Lowest energy at 8 flux quanta per cell in a rectangular lattice with plane group p2mg

A spinless charge in the infinite plane has H = (−i∇ − A)² + V, with

V = 0.5 C₁ − 0.3 C₂
C₁ = cos y
C₂ = sin x sin 2y

The coordinates are the phases bᵢ·r of the cell's reciprocal basis, so ∇² = ∂x² + 2∂y², with energies in units of ħ²b₁²/2m. Reciprocal vectors G = (h, j) have integer entries, and |G|² = h² + 2j². Lengths are in units of 1/b₁. The field B = curl A is uniform, and B times the cell's area is 2π × 8. Bound the bottom E₀ of the spectrum.

Bounds are rounded outwards (lower ones down, upper ones up) unless marked ≈, and the factors exp(−X/2) and √(1 − exp(−X)) below are rounded up. Percentages come from the printed numbers.

The cell's area is 4π²/√2, so B ≈ 1.8006326, and without V the Landau levels are (2n + 1)B. Term by term V ≥ −(0.5×1 + 0.3×1) = −0.8, and subdividing the cell proves V ≥ v = −0.694. Hence E₀ ≥ B + v ≥ 1.106. By the diamagnetic inequality, E₀ is also at least its value with no field, which plane waves put above −0.064. To mix the two, let K = (−i∇ − A)² ≥ B and write H = 0.9K + (0.1K + V). The bracket is at least the bottom of −0.1∇² + V, which plane waves put above −0.321. So E₀ ≥ 0.9B − 0.321 ≥ 1.299, better than either.

Let P project on the lowest Landau level. It turns a wave exp(iG·r) into exp(−X/2) times a unitary, with X = |G|²/2B. These are the waves of V and V²:

wave | G² | sum of coefficients' sizes ≤ | X | exp(−X/2) ≤
C₁ | 2 | 1 | 0.555 | 0.758
C₂ | 9 | 1 | 2.50 | 0.287
C₃ = sin x sin y | 3 | 1 | 0.833 | 0.660
C₄ = cos 2x | 4 | 1 | 1.111 | 0.574
C₅ = cos 2y | 8 | 1 | 2.22 | 0.330
C₆ = sin x sin 3y | 19 | 1 | 5.28 | 0.072
C₇ = cos 4y | 32 | 1 | 8.89 | 0.012
C₈ = cos 2x cos 4y | 36 | 1 | 10.0 | 0.007

So ‖PVP‖ ≤ 0.5×0.758 + 0.3×0.287 = 0.4651. Each wave leaks out of the level with amplitude √(1 − exp(−X)), so the squared coupling to higher levels is at most (0.5×0.653 + 0.3×0.959)² ≤ 0.378. It's also at most ‖PV²P‖, and
V² = 0.1475 − 0.15 C₃ − 0.0225 C₄ + 0.125 C₅ − 0.15 C₆ − 0.0225 C₇ + 0.0225 C₈
makes that at most 0.1475 + 0.15×0.66 + 0.0225×0.574 + 0.125×0.33 + 0.15×0.072 + 0.0225×0.012 + 0.0225×0.007 ≤ 0.312. The two blocks of H are at least B − 0.4651 ≥ 1.3355 and 3B + v ≥ 4.7078. The 2×2 matrix with that diagonal and squared coupling 0.312 gives E₀ ≥ 1.245, which is no improvement. From above, the level's Gaussian state damps each wave by exp(−X). Centred at (0, 1)π, where C₁ ≈ −1.00 and C₂ ≈ 0, it gives E₀ ≤ 1.514.

The unitaries for (1, 0) and (0, 1) commute up to exp(±2πi × 1/8), so they reduce to 8×8 clock and shift matrices, times phases exp(iθ₁) and exp(iθ₂). Now let P keep N levels. At each θ, Ritz's method gives an upper bound. Any E < (2N + 1)B + v is a lower one if no eigenvalue falls below it on subtracting [PV²P − (PVP)²]/[(2N + 1)B + v − E] (Schur). The best state's energy is stationary in θ, so a grid of half-spacing δ misses it by at most ½Σ|V(G)|(|h| + |j|)²δ² ≈ 1.60δ², an allowance that the lower bounds include.

N | (2N + 1)B + v | E₀ ≥ | E₀ ≤ | width/(B − E₀) | allowance for θ | time
1 | 4.71 | 1.391 | 1.407 | 4.0% | 8.5×10⁻⁵ | 0.6 s
2 | 8.31 | 1.3993 | 1.4065 | 1.8% | 8.5×10⁻⁵ | 0.7 s
4 | 15.51 | 1.40044 | 1.40111 | 0.17% | 8.5×10⁻⁵ | 1.0 s
8 | 29.92 | 1.400518 | 1.400607 | 0.022% | 8.5×10⁻⁵ | 2.9 s

So 1.400518 ≤ E₀ ≤ 1.400607, and the lattice lowers the energy by between 0.400025 and 0.400115. The lowest level's upper bound alone finds 98% of the proved 0.400025. At other fields:

flux quanta | B | E₀ | B − E₀
0 | 0 | [−0.064, −0.063] | [0.063, 0.064]
4 | 0.9003 | [0.594, 0.595] | [0.305, 0.307]
8 | 1.8006326 | [1.400518, 1.400607] | [0.400025, 0.400115]
16 | 3.6013 | [3.117, 3.120] | [0.481, 0.485]